Three strictly correlated electrons in a dot of 16 squares

In the continuous plane, the density ρ is constant on unit squares, listed with their lowest corners: A (1,0) 0.3, B (2,0) 0.1, C (3,0) 0.1, D (1,1) 0.15, E (2,1) 0.25, F (0,2) 0.1, G (1,2) 0.15, H (2,2) 0.25, J (3,2) 0.1, K (4,2) 0.25, L (0,3) 0.2, M (1,3) 0.35, P (2,3) 0.2, Q (3,3) 0.2, R (4,3) 0.1, Y (0,4) 0.2. Pairs at distance d repel with w = 1/d. V is the least mean repulsion of any plan, a joint distribution of the 3 positions with density ρ.

Bounds on V are rounded outwards (lower ones down, upper ones up). Gaps come from the printed numbers.

With ∫rρ = (6.65, 7.55) and ∫r²ρ = 43.00, the mean d² of a pair is at most (43.00 − 101.23/3) ≈ 9.26, which would need a fixed centre of mass. As w is falling and convex in d², V ≥ 0.985.

A plan on cell centres becomes a continuous one, with the same distances, when all particles slide together across their cells. This one gives V ≤ 1.144:
probability | cells | d² | repulsion, rounded
0.175 | AHY | 5, 17, 8 | 0.447 + 0.243 + 0.354 = 1.044
0.1 | AJM | 8, 9, 5 | 0.354 + 0.333 + 0.447 = 1.134
0.025 | AMQ | 9, 13, 4 | 0.333 + 0.277 + 0.500 = 1.110
0.1 | BGQ | 5, 10, 5 | 0.447 + 0.316 + 0.447 = 1.210
0.075 | CFP | 13, 10, 5 | 0.277 + 0.316 + 0.447 = 1.040
0.025 | CGQ | 8, 9, 5 | 0.354 + 0.333 + 0.447 = 1.134
0.125 | DKM | 10, 4, 10 | 0.316 + 0.500 + 0.316 = 1.132
0.025 | DKP | 10, 5, 5 | 0.316 + 0.447 + 0.447 = 1.210
0.025 | EFP | 5, 4, 5 | 0.447 + 0.500 + 0.447 = 1.394
0.075 | ELP | 8, 4, 4 | 0.354 + 0.500 + 0.500 = 1.354
0.05 | ELQ | 8, 5, 9 | 0.354 + 0.447 + 0.333 = 1.134
0.1 | EMR | 5, 8, 9 | 0.447 + 0.354 + 0.333 = 1.134
0.025 | GKY | 9, 5, 20 | 0.333 + 0.447 + 0.224 = 1.004
0.075 | HKL | 4, 5, 17 | 0.500 + 0.447 + 0.243 = 1.190

For a lower bound, take any plan and round each coordinate up or down at random, independently and without bias, to a mesh of spacing h. That adds a variance of h²/6 on average, so if w″ ≤ κ the repulsion rises by at most κh²/6 for each pair and axis, or κh² in all. Lowering 1/d to (3c² − d²)/(2c³) for d < c makes κ = 2/c³. Whatever the plan, each cell's weight goes equally to its corners, giving node occupations m. So for any potential u on the nodes, the rounded plan costs at least the mesh bound, Σmu + min(repulsion − Σu), minimized over all their configurations. For h = 1 and c = 2.8, with an optimal u rounded:
y = 0, x = 1, 2, 3, 4: m = 0.075, 0.1, 0.05, 0.025; u = 0.069, 0.109, 0.088, 0.01
y = 1, x = 1, 2, 3, 4: m = 0.1125, 0.2, 0.1125, 0.025; u = 0.21, 0.269, 0.239, 0.108
y = 2, x = 0, 1, 2, 3, 4, 5: m = 0.025, 0.1, 0.2, 0.15, 0.0875, 0.0625; u = 0.172, 0.332, 0.392, 0.349, 0.201, 0.042
y = 3, x = 0, 1, 2, 3, 4, 5: m = 0.075, 0.2, 0.2375, 0.1875, 0.1625, 0.0875; u = 0.172, 0.328, 0.398, 0.355, 0.201, 0.051
y = 4, x = 0, 1, 2, 3, 4, 5: m = 0.1, 0.1875, 0.1375, 0.1, 0.075, 0.025; u = 0.107, 0.232, 0.291, 0.232, 0.134, 0.005
y = 5, x = 0, 1: m = 0.05, 0.05; u = 0, 0.081
Rounded down, Σmu is 0.7245 and the minimum is 0.2839, with particles at (1, 1), (4, 2) and (1, 4).

Finer meshes, with upper bounds from sliding plans across cells of side h (the best of which stands for V in gap/V), give
h | nodes | c | mesh bound | κh², rounded up | V ≥ | V ≤ | gap/V | time
1 | 28 | 2.8 | 1.008 | 0.092 | 0.916 | 1.144 | 21% | 0.03 s
1/2 | 87 | 2.5 | 1.055 | 0.032 | 1.023 | 1.106 | 7.6% | 0.1 s
1/3 | 178 | 2.4 | 1.067 | 0.017 | 1.050 | 1.100 | 4.6% | 0.7 s
1/4 | 301 | 2.3 | 1.076 | 0.011 | 1.065 | 1.098 | 3.0% | 3 s

Averages over the finest plan (uncertified):
one electron in | the others' centre | nearest neighbour
A, around (1.5, 0.5) | (2.3, 3.2) | 2.6
B, around (2.5, 0.5) | (1.9, 3.3) | 2.5
C, around (3.5, 0.5) | (1.7, 3.2) | 2.8
D, around (1.5, 1.5) | (3.0, 3.0) | 2.2
E, around (2.5, 1.5) | (2.1, 3.3) | 2.3
F, around (0.5, 2.5) | (2.8, 2.6) | 2.4
G, around (1.5, 2.5) | (2.8, 2.5) | 2.3
H, around (2.5, 2.5) | (1.7, 2.5) | 2.3
J, around (3.5, 2.5) | (1.3, 2.5) | 2.3
K, around (4.5, 2.5) | (1.6, 2.6) | 2.7
L, around (0.5, 3.5) | (3.0, 2.3) | 2.5
M, around (1.5, 3.5) | (2.8, 1.8) | 2.3
P, around (2.5, 3.5) | (2.0, 1.9) | 2.2
Q, around (3.5, 3.5) | (1.7, 2.0) | 2.4
R, around (4.5, 3.5) | (1.6, 2.5) | 2.7
Y, around (0.5, 4.5) | (2.6, 1.9) | 2.7